Temple's bound by hand for the lowest S level of charges −1, −1, +2 with masses 8, 1, 32

Particles 1, 2 and 3 have charges −1, −1, +2 and masses 8, 1, 32, and move in continuous space. With ħ = 1,
H = p₁²/16 + p₂²/2 + p₃²/64 − 2/r₁ − 2/r₂ + 1/r₁₂,
where r₁ and r₂ are measured from particle 3 and p₃ = −p₁ − p₂.
The S sector has L = 0 and even parity. Its continuum starts at E∞ = −12.8, the 1s energy of the pair (1, 3), whose reduced mass is 6.4. Enclose its lowest level E₁ with a single exponential, relative to the binding energy B = E∞ − E₁.

Bounds are rounded outwards (lower ones down, upper ones up). Gaps and the final percentages come from the printed numbers.

Removing the recoil. Particle 3's kinetic energy and a share of particle 1's attraction form a hydrogenic problem, so p₃²/64 − 0.4/r₁ ≥ −32 × 0.4²/2. That leaves an atom with a fixed centre:
H ≥ H′ = p₁²/16 + p₂²/2 − 1.6/r₁ − 2/r₂ + 1/r₁₂ − 2.56

The next level. Removing the positive term 1/r₁₂ lowers the first levels to −14.8 (1s1s), −13.3 (1s2s), −13.02222… (1s3s) and −12.925 (1s4s). On 1s1s, 1s2s and 1s3s, r₁₂ has the matrix D ≈ [0.7619, −0.2769, −0.1205; −0.2769, 3.003, −0.9247; −0.1205, −0.9247, 6.751], and by Cauchy–Schwarz 1/r₁₂ is at least the operator that is D⁻¹ on them and 0 elsewhere (Bazley's projection). Adding D⁻¹ to their energies gives [−13.42980, 0.13977, 0.04360; 0.13977, −12.93808, 0.05207; 0.04360, 0.05207, −12.86618], with eigenvalues −13.4681, −12.9470 and −12.8189. 1s4s and the higher states stay put, so, rounding down, E₂ ≥ −12.947. With no level in between, (H − E₁)(H + 12.947) ≥ 0, which is Temple's E₁ ≥ ⟨H⟩ − σ²/(−12.947 − ⟨H⟩) for a state with ⟨H⟩ < −12.947 and variance σ².

An uncorrelated function. Take φ = exp(−12.8r₁ − 0.3r₂), with θᵢ the angle at particle i:
Hφ/φ ≈ −12.84641 − 1.6906/r₂ + 1/r₁₂ − 0.12 cos θ₃.
Here ⟨1/r₂⟩ = 0.3, ⟨1/r₁₂⟩ ≈ 0.29969 and ⟨cos θ₃⟩ = 0, so ⟨H⟩ ≈ −12.84641 − 0.50718 + 0.29969 = −13.0539. Also ⟨1/r₁₂²⟩ ≈ 0.17881, ⟨1/r₂²⟩ = 0.18, ⟨1/(r₂r₁₂)⟩ ≈ 0.17386, ⟨cos² θ₃⟩ = 1/3 and ⟨cos θ₃/r₁₂⟩ ≈ 0.0065592. The covariances of 1/r₂, 1/r₁₂ and cos θ₃ are
[0.09000, 0.08395, 0; 0.08395, 0.08900, 0.006559; 0, 0.006559, 0.3333].
Weighted by the coefficients in Hφ/φ, the diagonal gives 0.2572 + 0.0890 + 0.0048 and the cross terms −0.2854, so σ² ≈ 0.0656. Subtracting 0.0656/0.1069 gives −13.668 ≤ E₁ ≤ −13.0539.

For scale, a separate calculation with 111 Hylleraas terms gives −13.29833 ≤ E₁ ≤ −13.29817, whose upper end gives B ≈ 0.498. These are several choices of exp(−αr₁ − βr₂ + γr₁₂), some tuned on a coarse grid:
choice | α, β, γ | E₁ ≤ | σ² | E₁ ≥ | gap/B
hydrogenic | 12.8, 1.9393…, 0 | −12.862 | 3.04 | none, as ⟨H⟩ > −12.947 | –
tuned for ⟨H⟩ at γ = 0 | 12.8, 1, 0 | −13.294 | 0.326 | −14.234 | 1.9
tuned for Temple at γ = 0 | 12.8, 0.3, 0 | −13.0539 | 0.0656 | −13.668 | 1.2
tuned for ⟨H⟩ | 12.8, 0.9, −0.1 | −13.2947 | 0.3827 | −14.396 | 2.2
tuned for Temple | 12.8, 0.3, 0 | −13.0539 | 0.0656 | −13.668 | 1.2
exact cusps | 12.8, 1.9393…, 8/9 | −13.2128 | 1.572 | −19.13 | 12

One more term, ψ = (1 + t f) exp(−12.8r₁ − 0.3r₂), with t chosen for the lower bound:
f | t | E₁ ≤ | σ² | E₁ ≥ | gap/B
r₁₂ | −0.025 | −13.0733 | 0.0733 | −13.654 | 1.2
r₁₂² | −0.0032 | −13.0756 | 0.0721 | −13.637 | 1.1
r₁r₂ cos θ₃ | 0.0084 | −13.05408 | 0.0624 | −13.637 | 1.2
(r₁₂ − r₂) | −0.039 | −13.054 | 0.0635 | −13.648 | 1.2
The table leaves out f = (r₁ − r₂)², r₁r₂, r₁, r₂ and r₂², each of which removes under 3% of the lower bound's error. For f = r₁₂², in Lehmann's form, E₁ ≥ −12.947 + ‖(H + 12.947)ψ‖²/⟨ψ|H + 12.947|ψ⟩ ≈ −12.947 − (0.07701 + 2.168t + 212.9t²)/(0.1069 + 0.1175t − 167.7t²), which at t = −0.0032 is at least −13.637.

Measured from −13.29817, that function's upper bound is 45% of B higher and its lower bound 68% lower, against 300% without repulsion. Bazley's small matrix itself gives E₁ ≥ −13.469, which is 34% lower, and so beats every Temple bound from these one- and two-term functions.